The equation of state of the Hubbard model with correlated hopping on a chain with triangles and three sites per cell

Spin-½ electrons move on an infinite one-dimensional lattice with sites A, B and C in each cell. Each cell's bonds, with the far end's cell offset in brackets, are of four types:
  α: A–B, A–C
  β: B–C
  γ: B–B(1), C–C(1)
  δ: B–C(1)
Coordination numbers are 2 for A, and 5 for B and C.

  H = Σ_bonds [−t T_ij + κ(X_ij + X_ji)] + Σ_sites U d_i,

with T_ij = Σ_σ (c†_iσ c_jσ + h.c.), n_i = n_i↑ + n_i↓, d_i = n_i↑ n_i↓ and X_ij = Σ_σ (c†_iσ c_jσ + h.c.) n_i,−σ. Here t = 1, κ = 0.6 and U = 8. Let e(n) be the ground-state energy per site at n electrons per site. What do bounds on it prove about the chemical potential, the charge gap at n = 2/3 and phase separation?

Bounds are rounded outwards (lower ones down, upper ones up), the lines' intercepts down and trial values Φ up. Percentages come from the printed numbers.

Lower bounds come from Anderson's argument. In a symmetry-averaged state equivalent terms have equal means, so one cell of H − μ Σ n_i has the same mean as any cluster operator h with the same total coefficient for each type of term. That mean is at least the lowest level of h over all particle numbers. The equivalent sites are B ~ C. The coefficients are optimized on the sites A0 B0 C0 C1, and then on B0 A1 B1 C1 A2 B2 C2 C3, there with T_ij and S_i·S_j allowed on further pairs (S_i the spin at i), in 9 s a point. Sites are named by position, so B1 is site B of cell 1. Upper bounds are from matrix-product states of bond dimension up to 56. The gap between the two is given relative to the energy that the upper bound gains over uncorrelated sites, filled at random so as to minimize just the on-site terms.

At n = 2/3, with sites numbered from 1 as listed, the coefficients on four sites, at μ = 1.41, round to
  h = −0.84 T_12 − 1.16 T_13 − T_23 − 2 T_34 − T_24 + 0.56 X_12 + 0.64 X_13 + 0.25 X_21 + 0.95 X_31 + 1.32 X_23 − 0.12 X_32 + 1.2 X_43 + 1.2 X_34 − 0.08 X_24 + 1.28 X_42 + 8 d_1 + 2.69 d_2 + 12.35 d_3 + 0.96 d_4 − 1.41 n_1 − 0.62 n_2 − 1.24 n_3 − 0.96 n_4.
With 0, 1, 2, … electrons the lowest levels are about 0.00, −4.22, −6.415, −6.412, −5.95, −4.66, −2.26, 4.37, 15.54. The proved minimum gives e ≥ [−6.4146 + 1.41 × 2]/3 = −1.1982. A separate certificate, not shown, has less rounded coefficients, and its own minimum over all particle numbers gives −1.1979.

The table's other lower bounds, including all those on 8 sites, come from separate certificates that are not shown. Unless stated otherwise, what follows uses the better lower bound in each row. Each certificate holds at every density, as a line of slope μ below e(n).
n | lower bound, 4 sites | lower bound, 8 sites | upper bound | uncorrelated sites | gap | the better bound's line
1/6 | −0.7417 | −0.6812 | −0.6401 | 0 | 6.4% | −0.1494 − 3.191n
1/3 | −1.1858 | −1.0166 | −0.9546 | 0 | 6.5% | −0.7406 − 0.828n
2/3 | −1.1979 | −0.9367 | −0.8939 | 0 | 4.8% | −1.7114 + 1.162n
1 | −0.1535 | −0.0810 | −0.0741 | 0 | 9.3% | −6.504 + 6.423n
4/3 | 2.3269 | 2.4281 | 2.4384 | 2.6667 | 4.5% | −7.9533 + 7.786n
5/3 | 5.0555 | 5.0992 | 5.1163 | 5.3333 | 7.9% | −8.6475 + 8.248n
11/6 | 6.5183 | 6.5223 | 6.5310 | 6.6667 | 6.4% | −9.6331 + 8.812n
Exactly, e(0) = 0 and e(2) = 8.

Since e is convex, its slopes on either side of n lie between those of any chords to a lower and a higher density. The best chords give:
  n = 1/6: μ ≥ (−0.6812 − 0)/(1/6) ≥ −4.09 and μ ≤ (−0.9546 + 0.6812)/(1/6) ≤ −1.64
  n = 1/3: μ ≥ (−1.0166 + 0.6401)/(1/6) ≥ −2.26 and μ ≤ (−0.8939 + 1.0166)/(1/3) ≤ 0.37
  n = 2/3: μ ≥ (−0.9367 + 0.9546)/(1/3) ≥ 0.05 and μ ≤ (−0.0741 + 0.9367)/(1/3) ≤ 2.59
  n = 1: μ ≥ (−0.0810 + 0.8939)/(1/3) ≥ 2.43 and μ ≤ (2.4384 + 0.0810)/(1/3) ≤ 7.56
  n = 4/3: μ ≥ (2.4281 + 0.0741)/(1/3) ≥ 7.50 and μ ≤ (5.1163 − 2.4281)/(1/3) ≤ 8.07
  n = 5/3: μ ≥ (5.0992 − 2.4384)/(1/3) ≥ 7.98 and μ ≤ (6.5310 − 5.0992)/(1/6) ≤ 8.60
  n = 11/6: μ ≥ (6.5223 − 5.1163)/(1/6) ≥ 8.43 and μ ≤ (8 − 6.5223)/(1/6) ≤ 8.87
The charge gap at n = 2/3, the jump of the slope, is at most 2.59 − 0.05 = 2.54. Chords cannot show that it is positive.

If two densities coexist, e is linear between them. That rules out these pairs, and any that enclose them:
  0 and 1/3: mixed with weights 1/2 and 1/2, they have energy at least −0.5083, but e(1/6) ≤ −0.6401;
  1/6 and 2/3: mixed with weights 2/3 and 1/3, they have energy at least −0.7664, but e(1/3) ≤ −0.9546;
  1/3 and 1: mixed with weights 1/2 and 1/2, they have energy at least −0.5488, but e(2/3) ≤ −0.8939;
  2/3 and 4/3: mixed with weights 1/2 and 1/2, they have energy at least 0.7457, but e(1) ≤ −0.0741;
  1 and 5/3: mixed with weights 1/2 and 1/2, they have energy at least 2.5091, but e(4/3) ≤ 2.4384;
  4/3 and 11/6: mixed with weights 1/3 and 2/3, they have energy at least 5.1575, but e(5/3) ≤ 5.1163;
  5/3 and 2: mixed with weights 1/2 and 1/2, they have energy at least 6.5496, but e(11/6) ≤ 6.5310.

At a given μ the density minimizes e − μn. A line a + sn and a trial value Φ of e − μn then require a + (s − μ)n ≤ Φ.
  At μ = −1 the state with n = 1/3 reaches −0.6212, so n ≥ (−0.6212 + 0.1494)/(−3.191 + 1) ≥ 0.21 and n ≤ (−0.6212 + 1.7114)/(1.162 + 1) ≤ 0.51.
  At μ = 1.5 the state with n = 2/3 reaches −1.8939, so n ≥ (−1.8939 + 1.7114)/(1.162 − 1.5) ≥ 0.53 and n ≤ (−1.8939 + 6.5040)/(6.423 − 1.5) ≤ 0.94.
  At μ = 4 the state with n = 1 reaches −4.0741, so n ≥ (−4.0741 + 1.7114)/(1.162 − 4) ≥ 0.83 and n ≤ (−4.0741 + 6.5040)/(6.423 − 4) ≤ 1.01.
  At μ = 6.5 the state with n = 1 reaches −6.5741, so n ≥ (−6.5741 + 1.7114)/(1.162 − 6.5) ≥ 0.91 and n ≤ (−6.5741 + 7.9533)/(7.786 − 6.5) ≤ 1.08.